Boundary terms in a cluster bound for the t–J model on the staggered dimer ladder at n = 7/8

Spin-½ electrons move on an infinite one-dimensional lattice with sites A, B, C and D in each cell, and the operators c are projected so that no site is doubly occupied. Each cell's bonds, with the far end's cell offset in brackets, are of three types:
  α (strong legs): A–B, D–C(1), with t = 1, J = 1.5
  β (weak legs): C–D, B–A(1), with t = 0.8, J = 0.96
  γ (rungs): A–C, B–D, with t = 0.5, J = 0.38
Each site has three bonds.

  H = Σ_bonds [−t T_ij + J(S_i·S_j − (1/4) n_i n_j)],

with T_ij = Σ_σ (c†_iσ c_jσ + h.c.), n_i = n_i↑ + n_i↓ and S_i the spin at i. There are n = 7/8 electrons per site, or 7/2 per cell, and e is the ground-state energy per site.

Take the cluster A0 B0 C0 D0 A1 C1, with sites numbered 1 to 6 in that order. Sites are named by position, so B1 is site B of cell 1. Which equalities between the means of equivalent operators raise its lower bound on e most, once the weights of H's own terms are optimized?

Bounds are rounded outwards (lower ones down, upper ones up). Gaps and percentages come from the printed numbers.

Averaging a ground state over the lattice's symmetries keeps its energy and gives equivalent terms equal means. All sites are equivalent. So if a cluster operator h has the same total coefficient, for each type of term, as one cell of H − μ Σ n_i, then 4e − 3.5μ = ⟨h⟩, which is at least the lowest level λ of h over all sectors of particle number and Sᶻ. Each bound has its own best μ, and a cluster's means refer to a mixture of the lowest states of h with the right density. The cluster has the bonds α 12 46, β 25 34, γ 13 24 56. Equal weights give
  h = −(T_12 + T_46) − 0.8(T_25 + T_34) − (1/3)(T_13 + T_24 + T_56) + 1.5(S_1·S_2 + S_4·S_6) − 0.375(n_1 n_2 + n_4 n_6) + 0.96(S_2·S_5 + S_3·S_4) − 0.24(n_2 n_5 + n_3 n_4) + (19/75)(S_1·S_3 + S_2·S_4 + S_5·S_6) − (19/300)(n_1 n_3 + n_2 n_4 + n_5 n_6) − μ[(2/3)(n_1 + n_2 + n_3 + n_4 + n_5 + n_6)],
and e ≥ −1.05844 at μ ≈ 0.18. The largest sector has 90 states. Some of the means that should agree are (uncertified)
  T_13 0.228, T_24 0.003;
  S_1·S_3 −0.099, S_2·S_4 −0.052;
  n_1 n_3 0.711, n_2 n_4 0.827;
  n_1 0.901, n_2 0.914, n_3 0.811.
The optimized weights, at μ = 0.12, round to
  h = −2(T_12 + T_46)/2 − 1.6(T_25 + T_34)/2 − 0.13(T_13 + T_56)/2 − 0.87 T_24 + 3(S_1·S_2 + S_4·S_6)/2 + 1.92(S_2·S_5 + S_3·S_4)/2 + 0.14(S_1·S_3 + S_5·S_6)/2 + 0.62 S_2·S_4 − 0.75(n_1 n_2 + n_4 n_6)/2 − 0.48(n_2 n_5 + n_3 n_4)/2 + 0.22(n_1 n_3 + n_5 n_6)/2 − 0.41 n_2 n_4 − 0.22(n_1 + n_6)/2 + 0.62(n_2 + n_4)/2 − 0.88(n_3 + n_5)/2.
With 0, 1, 2, … electrons the lowest levels are about 0.00, −1.73, −3.10, −3.85, −4.557, −4.554, −4.553. The proved minimum gives e ≥ [−4.55734 + 0.12 × 3.5]/4 ≥ −1.03434. A separate certificate, not shown, has less rounded coefficients, and its own minimum over all particle numbers gives −1.03355.

Upper bounds come from trial states. Uncorrelated sites, filled at random, have energy about −0.27180. A Fermi sea with one fixed spin direction on each site in a quadrupled cell (hardly any net spin, densities that differ by up to 0.62 on equivalent sites) gives e ≤ −0.66589. Matrix-product states of bond dimension 16, 40 and 100 give e ≤ −0.93239, −0.94268 and −0.94567. A gap is the distance from a lower bound to −0.94567, relative to the energy −0.27180 + 0.94567 = 0.67387 gained over the uncorrelated sites.

If operators F and G are equivalent in the lattice, a multiple of F − G may be added to h, and the best one forces ⟨F⟩ = ⟨G⟩. Below, operators are averaged over the permutations generated by (1 6)(2 4)(3 5). We write S_ij = ½ c†_i σ c_j + h.c. (σ being the Pauli matrices). For the five types of operator whose means disagree most, among simple ones on up to three orbitals, imposing just the most violated relation gives
  S_3·S_12 − S_2·S_46, with mean 0.043: e ≥ −1.03143;
  n_2 S_4·S_5 − n_3 S_1·S_4, with mean 0.032: e ≥ −1.03057;
  n_1 S_2·S_4 − n_2 S_1·S_3, with mean 0.028: e ≥ −1.03000;
  S_2·S_3 − S_1·S_4, with mean 0.022: e ≥ −1.03286;
  S_1·S_34 − S_2·S_34, with mean 0.020: e ≥ −1.03303.
Each step below makes such trials and keeps the best, reoptimizing all coefficients. An arrow is a translation, and ~ another symmetry.
step | F | G | their sites | ⟨F⟩, ⟨G⟩ before | both after | lower bound | its rise as a share of the starting gap
1 | n_1 S_2·S_4 | n_2 S_1·S_3 | A0 B0 D0 ~ B0 A0 C0 | −0.071, −0.099 | −0.073 | −1.03000 | 4.0%
2 | S_1·S_34 | S_2·S_34 | A0 C0 D0 ~ B0 C0 D0 | 0.027, −0.023 | −0.006 | −1.02659 | 3.9%
3 | S_2·S_14 | S_1·S_23 | B0 A0 D0 ~ A0 B0 C0 | −0.023, −0.040 | −0.029 | −1.02603 | 0.6%
4 | S_2·S_45 | S_3·S_14 | B0 D0 A1 ~ C0 A0 D0 | −0.023, −0.039 | −0.027 | −1.02469 | 1.5%
5 | S_3·S_12 | S_2·S_46 | C0 A0 B0 ~ B0 D0 C1 | −0.004, −0.008 | −0.006 | −1.02455 | 0.2%
6 | S_1·S_4 | S_2·S_3 | A0 D0 ~ B0 C0 | 0.061, 0.058 | 0.059 | −1.02448 | 0.1%

At step 2 the largest mismatch, 0.068 between n_1 T_23 and n_2 T_14, would have gained 0.00100, against 0.00341 for the one kept.

Optimizing the weights of H's terms imposes 5 relations and gives −1.03355. Whole families add to that:
family | more relations | lower bound | share of that gap closed
+ S_k·S_ij | 6 | −1.02455 | 10%
+ n_k S_i·S_j | 6 | −1.02624 | 8.3%
+ n_k T_ij | 6 | −1.03282 | 0.8%
+ S_i·S_j | 1 | −1.03286 | 0.8%
+ the families on up to two orbitals together | 3 | −1.03210 | 1.6%
+ the families on up to three orbitals together | 23 | −1.02377 | 11%
The single families' largest mismatches at the optimized weights are S_3·S_12 0.029 against S_2·S_46 −0.014; n_2 S_4·S_5 0.087 against n_3 S_1·S_4 0.055; n_1 T_23 −0.009 against n_2 T_14 −0.020; S_2·S_3 0.084 against S_1·S_4 0.062.
The families T_ij, n_i n_j and n_k n_i n_j, with four relations in all, gain next to nothing alone and have no row. The last row took 0.3 s from a warm start, and the six chosen relations reach 93% of its gain over their starting point.

The gap 0.07810 of the best bound splits among the terms of H by the difference of their uncertified means:
term | coefficient per site | mean in the bound | in the best trial state | part of the gap
T_ij on α bonds | −0.5 | 0.2444 | 0.2235 | 0.0105
S_i·S_j on α bonds | 0.75 | −0.4775 | −0.4749 | 0.0020
T_ij on β bonds | −0.4 | 0.2425 | 0.2051 | 0.0150
S_i·S_j on β bonds | 0.48 | −0.2977 | −0.1866 | 0.0533
T_ij on γ bonds | −0.25 | 0.0908 | 0.1042 | −0.0034
S_i·S_j on γ bonds | 0.19 | −0.0721 | −0.0595 | 0.0024
Three smaller terms, not listed, make up −0.0016. These approximate parts add up to 0.0782.

Result: −1.02377 ≤ e ≤ −0.94567, a gap of 12%. The lower bound comes from adding the families on up to three orbitals together, by a separate certificate that is not shown. The best mean-field energy found, −0.66589, is too high by 0.27978 to 0.35788.